Moment hierarchy for a compass–Γ-type model on a partly bond-decorated ruby lattice, K = (−1, −1), Γ = 0.5

Spins 1/2 with Pauli matrices σ = (X, Y, Z) sit on the infinite ruby lattice with an extra site on each bond of one kind. Its 2D cell has twelve sites (A1 to A6, B1 to B6), and A5(0,−1) is A5 shifted by (0,−1) cells. Each cell's 18 bonds form two symmetry classes:
class 1, K₁ = −1: x-bonds A1–B3, A2–B2, A3–B6, A4–B4, A5–B5, A6–B1; y-bonds A1–B4, A2–B1, A3–B3, A4–B6, A5–B2, A6–B5 (making hexagons)
class 2, K₂ = −1: x-bonds A1–A5(0,−1), A2–A3(−1,1), A4–A6; y-bonds A1–A2, A3–A6(0,−1), A4–A5(1,−1) (original bonds, making hexagons)
H = Σ K σᵞᵢσᵞⱼ + Γ Σ (σᵅᵢσᵝⱼ + σᵝᵢσᵅⱼ) counts each bond once, with Γ = 0.5. Here γ is the bond's own axis, and α and β are the other two. Bound the ground-state energy per site, e.

Bounds and proved ranges are rounded outwards (lower ends down, upper ends up). Gaps and percentages come from the printed numbers.

Let k₁, k₂ be the means of ⟨σᵞσᵞ⟩ over each class and g₁, g₂ those of ⟨σᵅσᵝ + σᵝσᵅ⟩ over each class. Then e = −k₁ − 0.5 k₂ + 0.5 g₁ + 0.25 g₂. A symmetry that permutes the bonds' axes permutes X, Y and Z with them, by a rotation that includes time reversal if the permutation is odd. One bond is diagonal in Bell states, with levels 1, 1, −2, 0. Term by term, e ≥ −(3/2) × 2 = −3.0000.

Any state bounds e from above. These repeat a unit along the given cell vectors, perhaps with commuting or disjoint gates on top, so that interval arithmetic can evaluate them on the infinite lattice.
optimized unit | repeated by | e ≤
twelve unentangled spins | (1,0) (0,1) | −1.0245
twelve spins with 18 commuting gates exp(−iθSᶻSᶻ), one a bond, in local axes | (1,0) (0,1) | −1.3456
two 12-site clusters | (1,0) (1,−2) | −1.3526
two 12-site clusters joined by four 4-site gates | (1,0) (1,−2) | −1.4035

The matrix ⟨P†Q⟩ over any list of operators is positive semidefinite in every state. A ground state averaged over symmetries keeps its energy, so entries can be equated under translations and 12 point operations, and many vanish or coincide by spin symmetries and time reversal. Optimizing over the remaining entries, or moments, is a semidefinite program, whose dual certificate is verified in interval arithmetic. Lists are centred on A1 and B1, with 1 included, and reach is the sum of an operator's sites' distances from the centre, in bonds. For example, with A1, B3, B4, A5(0,−1) as sites 0 to 3, the matrix's real part includes
P \ Q | X₀ | X₁ | X₃ | iZ₀Z₁ | iZ₀Z₃
X₀ | 1 | k₁ | k₂ | ⟨Y₀Z₁⟩ | (1/2)g₂
X₁ | k₁ | 1 | ⟨X₁X₃⟩ | ⟨Z₀Y₁⟩ | 0
X₃ | k₂ | ⟨X₁X₃⟩ | 1 | 0 | (1/2)g₂
iZ₀Z₁ | ⟨Y₀Z₁⟩ | ⟨Z₀Y₁⟩ | 0 | 1 | ⟨Z₁Z₃⟩
iZ₀Z₃ | (1/2)g₂ | 0 | (1/2)g₂ | ⟨Z₁Z₃⟩ | 1

rung | operators added (how many at each centre) | moments | e ≥ | relative gap to −1.4035 | uncertified k₁, k₂, g₁, g₂ | seconds
1 | X, Y, Z to reach 1 (15+9); H's own bond strings to reach 1 (12+6) | 51 | −1.6669 | 19% | 0.64, 0.44, −1.24, −0.77 | <0.1
2 | X, Y, Z to reach 4 (126+108); H's own bond strings to reach 3 (36+24) | 927 | −1.6669 | 19% | 0.64, 0.44, −1.24, −0.77 | 0.9
3 | other Pauli strings on bonds to reach 1 (24+12) | 1197 | −1.5007 | 6.9% | 0.58, 0.42, −1.09, −0.68 | 2
4 | X, Y, Z to reach 7 (363+336); other Pauli strings on bonds to reach 3 (72+48) | 3919 | −1.4907 | 6.2% | 0.58, 0.41, −1.08, −0.65 | 60

Starting from rung 3's −1.5007, each group of operators is either dropped or extended by one shell, and the extensions' gains were used to choose rung 4:
operators | e ≥ if dropped | next reach (how many) | moments | e ≥ if extended
X, Y, Z | −1.6669 | 5 (195+162) | 1581 | −1.4952
H's own bond strings | −1.5014 | 5 (84+66) | 2110 | −1.5007
other Pauli strings on bonds | −1.6669 | 3 (72+48) | 2509 | −1.4957
Of the extensions that were run, that of X, Y, Z gains most, 0.0055 or 5.7% of that rung's gap.

Rung 4 raises the −3.0000 found by hand to −1.4907, with a separate certificate that isn't printed. So −1.4907 ≤ e ≤ −1.4035, which is 0.3790 to 0.4662 below the unentangled state's −1.0245. Diagonalizing 12 sites with periods (1,0) (0,1) gives an uncertified −1.4258. Minimizing and maximizing a mean under rung 3 and e ≤ −1.4035 bounds it too.
symmetry-averaged mean | rung 4, uncertified | best trial state | proved range
k₁ | 0.579 | 0.542 | 0.417 to 0.653
k₂ | 0.413 | 0.378 | 0.107 to 0.600
g₁ | −1.084 | −1.020 | not run
g₂ | −0.654 | −0.652 | −1.078 to −0.022

At other values of Γ, rung 3 and a state with commuting gates, its repeating unit and angles chosen afresh for each row, give these bounds, beside the rung's uncertified means:
Γ | e ≥ | e ≤ | relative gap | k₁ | k₂ | g₁ | g₂
−0.1 | −0.9932 | −0.8843 | 12% | 0.64 | 0.56 | 0.63 | 0.29
0.1 | −0.9932 | −0.8843 | 12% | 0.64 | 0.56 | −0.63 | −0.29
0.3 | −1.2227 | −1.0913 | 12% | 0.59 | 0.46 | −1.03 | −0.60
0.7 | −1.7900 | −1.6080 | 11% | 0.57 | 0.39 | −1.11 | −0.71
0.9 | −2.0847 | −1.8738 | 11% | 0.56 | 0.38 | −1.12 | −0.73
1.3 | −2.6821 | −2.4102 | 11% | 0.55 | 0.35 | −1.12 | −0.75